Particular solutions in a notched octagon

The vertices are A(0, 0), B(8, 0), C(10, 1), D(7, 5), E(6, 6), F(4, 5), G(3, 4) and H(7, 3), anticlockwise. Enclose the lowest eigenvalues of the continuum −∇² with hard walls.

Bounds are rounded outwards (lower ones down, upper ones up), and the relative error ε is rounded up.

In polar coordinates about a corner, with θ = 0 on the next side and continuous across the polygon, write [ν] = J_ν(1.25r) sin νθ. If ν is a multiple of 180°/angle, this vanishes on both adjacent sides. The sum u of the terms below solves −∇²u = 1.25²u exactly, and is fitted to be small on the walls. Every fit starts from an accurate finite-element estimate of the level.

corner | angle | terms | r, θ at (7.5, 1.5) | value there
A | 23.20° | 1.51[7.759] | 7.649, 11.3° | 0.4917
B | 153.43° | 1.55[1.173] − 1.61[2.346] | 1.581, 81.9° | 0.9463
C | 79.70° | 0.38[2.259] | 2.550, 41.8° | 0.1769
D | 171.87° | 0.35[1.047] − 0.65[2.095] − 0.98[3.142] | 3.536, 143.1° | −0.2965
E | 108.43° | −0.12[1.660] + 0.63[3.320] | 4.743, 81.9° | −0.1234
F | 161.57° | 1.35[1.114] − 1.1[2.228] + 2.05[3.342] | 4.950, 90.0° | −0.7482
G | 59.04° | 0.05[3.049] | 5.148, −15.0° | −0.0001
H | 322.77° | 0.97[0.558] + 0.8[1.115] − 0.43[1.673] + 0.12[2.231] + 1.18[2.788] | 1.581, 85.2° | 0.5559

side | u at its midpoint, corner by corner | proved bound on its size along the side
AB | −0.063 − 0.195 − 0.080 + 0.143 + 0.003 + 0.133 = −0.059 | 0.11
BC | 0.086 − 0.169 + 0.126 + 0.738 + 0.009 − 0.762 = 0.028 | 0.084
CD | 0.100 − 0.437 − 0.076 − 0.448 − 0.001 + 0.929 = 0.067 | 0.12
DE | −0.268 − 0.103 − 0.005 + 0.848 + 0.019 − 0.460 = 0.031 | 0.033
EF | 0.088 − 0.009 − 0.015 − 0.363 + 0.007 + 0.267 = −0.025 | 0.041
FG | 0.172 − 0.129 + 0.036 − 0.317 + 0.050 + 0.186 = −0.002 | 0.044
GH | −0.321 − 0.526 − 0.101 + 0.351 + 0.080 + 0.475 = −0.042 | 0.12
HA | −0.304 − 0.057 − 0.008 + 0.088 + 0.231 + 0.005 = −0.045 | 0.12

On the disc of radius 1.5 about (7.5, 1.5), the angular mean of u is 1.003 J₀(1.25r), whose square integrates to 1.003²π×1.5²(J₀² + J₁²), with J₀ = 0.296 and J₁ = 0.582 at the rim. So ‖u‖ ≥ 1.74. Then ε = (wall maximum)√area/‖u‖ ≤ 0.12√25.5/1.74 ≤ 0.35, and Moler–Payne puts a level between 1.25²/(1 ± ε), in [1.15, 2.41]. It is λ₁, since finite elements prove λ₂ ≥ 2.76. Longer sums, with the wavenumber refitted, give:

terms | relative error ε | lower | upper | time
24 | 0.039 | 1.55 | 1.69 | 0.4 s
32 | 0.030 | 1.574 | 1.672 | 0.8 s
40 | 0.0054 | 1.614 | 1.633 | 0.6 s
48 | 0.0022 | 1.6197 | 1.6269 | 1.0 s

With one corner left out and all 40 terms placed at the others, ε is useless without H (ν = 0.558), 0.086 without B (ν = 1.173), 0.0081 without D (ν = 1.047), 0.0069 without C (ν = 2.259), 0.0060 without E (ν = 1.660), 0.0057 without A (ν = 7.759), 0.0057 without G (ν = 3.049) and 0.0051 without F (ν = 1.114).

Higher levels are enclosed in the same way, and numbered by finite-element bounds on their neighbours.

level | the one before ≤ | the next ≥ | ε, 48 terms | enclosure
2 | 1.63 | 2.81 | 0.0052 | not identified
3 | 2.81 | 4.13 | 0.0036 | 2.848 to 2.869
4 | 2.86 | 4.44 | 0.0026 | 4.210 to 4.233